Heisenberg trigonal bipyramid of five spins with a mode that reaches one spin

With Pauli matrices X, Y, Z, and no cut-off on the quanta, whose energy is the unit,
H = h + a†a + gV(a + a†), g = 1.5,
h = X₁X₂ + Y₁Y₂ + Z₁Z₂ + X₁X₃ + Y₁Y₃ + Z₁Z₃ + X₁X₄ + Y₁Y₄ + Z₁Z₄ + X₁X₅ + Y₁Y₅ + Z₁Z₅ + X₂X₃ + Y₂Y₃ + Z₂Z₃ + X₂X₄ + Y₂Y₄ + Z₂Z₄ + X₂X₅ + Y₂Y₅ + Z₂Z₅ + X₃X₄ + Y₃Y₄ + Z₃Z₄ + X₃X₅ + Y₃Y₅ + Z₃Z₅,
V = Z₄.
Enclose the lowest energy E.

Bounds, which may include a small safety margin, are rounded outwards (lower ones down, upper ones up). Gaps come from the printed numbers.

h has the lowest level −7.000. With |A|² = A†A, dropping |a + gV|² leaves h − 2.25V² ≥ −9.250, where
V² = 1.
The bound ignores the commutators
C = [h, V] = −2i(X₁Y₄ − Y₁X₄ + X₂Y₄ − Y₂X₄ + X₃Y₄ − Y₃X₄),
D = [V, C] = −4(X₁X₄ + Y₁Y₄ + X₂X₄ + Y₂Y₄ + X₃X₄ + Y₃Y₄),
C†C = 24 + 8(X₁X₂ + Y₁Y₂ + X₁X₃ + Y₁Y₃ − Z₁Z₄ + X₂X₃ + Y₂Y₃ − Z₂Z₄ − Z₃Z₄).

Eigenstates have ⟨[H, Va]⟩ = ⟨(C − V)a − gV²⟩ = 0. Adding cg times this and its adjoint turns the square into |a + g(1 − c)V − gcC|², and leaves h − g²[(1 + c²)V² − c(1 − c)D + c²C†C]. Its lowest level, a lower bound on E for any c, is at least −8.958 at c = 0.03, −8.838 at 0.05, −8.810 at 0.1, −9.574 at 0.15 and −12.367 at 0.2 (near the best of eleven values tried, 20 ms in all). For c = 0.1 the operator is
h − 2.2725V² + 0.2025D − 0.0225C†C = −2.8125 + 0.82(X₁X₂ + Y₁Y₂ + X₁X₃ + Y₁Y₃ + X₂X₃ + Y₂Y₃) + Z₁Z₂ + Z₁Z₃ + X₁X₅ + Y₁Y₅ + Z₁Z₅ + Z₂Z₃ + X₂X₅ + Y₂Y₅ + Z₂Z₅ + X₃X₅ + Y₃Y₅ + Z₃Z₅ + 0.19(X₁X₄ + Y₁Y₄ + X₂X₄ + Y₂Y₄ + X₃X₄ + Y₃Y₄) + 1.18(Z₁Z₄ + Z₂Z₄ + Z₃Z₄).

The adiabatic bound works with the coordinate q = (a + a†)/2 instead. The zero-point energy of an oscillator of frequency κ gives a†a ≥ (1 − κ²)q² − (1 − κ)/2, and what is left can be minimized at each q. The lowest level of h + 3qV is concave in q, so it lies above its chords, and its slope is at most 3 in size. At q = 0, ±0.25, …, ±1.75 it is at least −7.001, −7.556, −8.185, −8.854, −9.547, −10.255, −10.973, −11.698. With κ = 0.1 the worst piece is −6.665 − 2.872q + 0.99q² − 0.45, at q ≈ 1.451, so E ≥ −9.198. A finer and wider grid gives −9.197 at κ = 0.1, and a coherent state at q = 1.4375 gives E ≤ −8.725.

Ritz gives −7.795 with 1 quantum, −8.233 with 2, −8.620 with 4 and −8.7405 with 8. From below, E ≥ x if every 32×32 pivot Fₙ = h + n − x − (n + 1)g²VFₙ₊₁⁻¹V is positive, where a completed square shows Fₙ ≥ n/2 for large n. With that and Ritz at 26 quanta, E is in [−8.7423893, −8.7423892] (70 ms). Relative to the shift from h's level (≈ 1.74) the gaps are 29% (square), 3.9% (commutator) and 26% (adiabatic).

uncertified means | h | D | C†C
lowest level at c = 0 | −7.00 | 8.00 | 26.67
at c = 0.1 | −6.55 | 1.43 | 12.16
Ritz state, with ⟨a†a⟩ ≈ 2.0 | −6.67 | 2.08 | 12.15

As g varies, with the lower bounds on the left:
g | square | commutator (c) | adiabatic (κ) | E | coherent state
0.375 | −7.141 | −7.092 (0.15) | −7.290 (0.7) | [−7.079, −7.078] | −7.066
0.75 | −7.563 | −7.388 (0.1) | −7.691 (0.4) | [−7.347, −7.346] | −7.316
1.125 | −8.266 | −7.923 (0.1) | −8.299 (0.2) | [−7.882, −7.881] | −7.853
1.5 | −9.250 | −8.810 (0.1) | −9.197 (0.1) | [−8.743, −8.742] | −8.725
2.25 | −12.063 | −11.461 (0.05) | −11.911 (0.05) | [−11.429, −11.428] | −11.422
3 | −16.000 | −15.341 (0.03) | −15.808 (0.05) | [−15.313, −15.312] | −15.310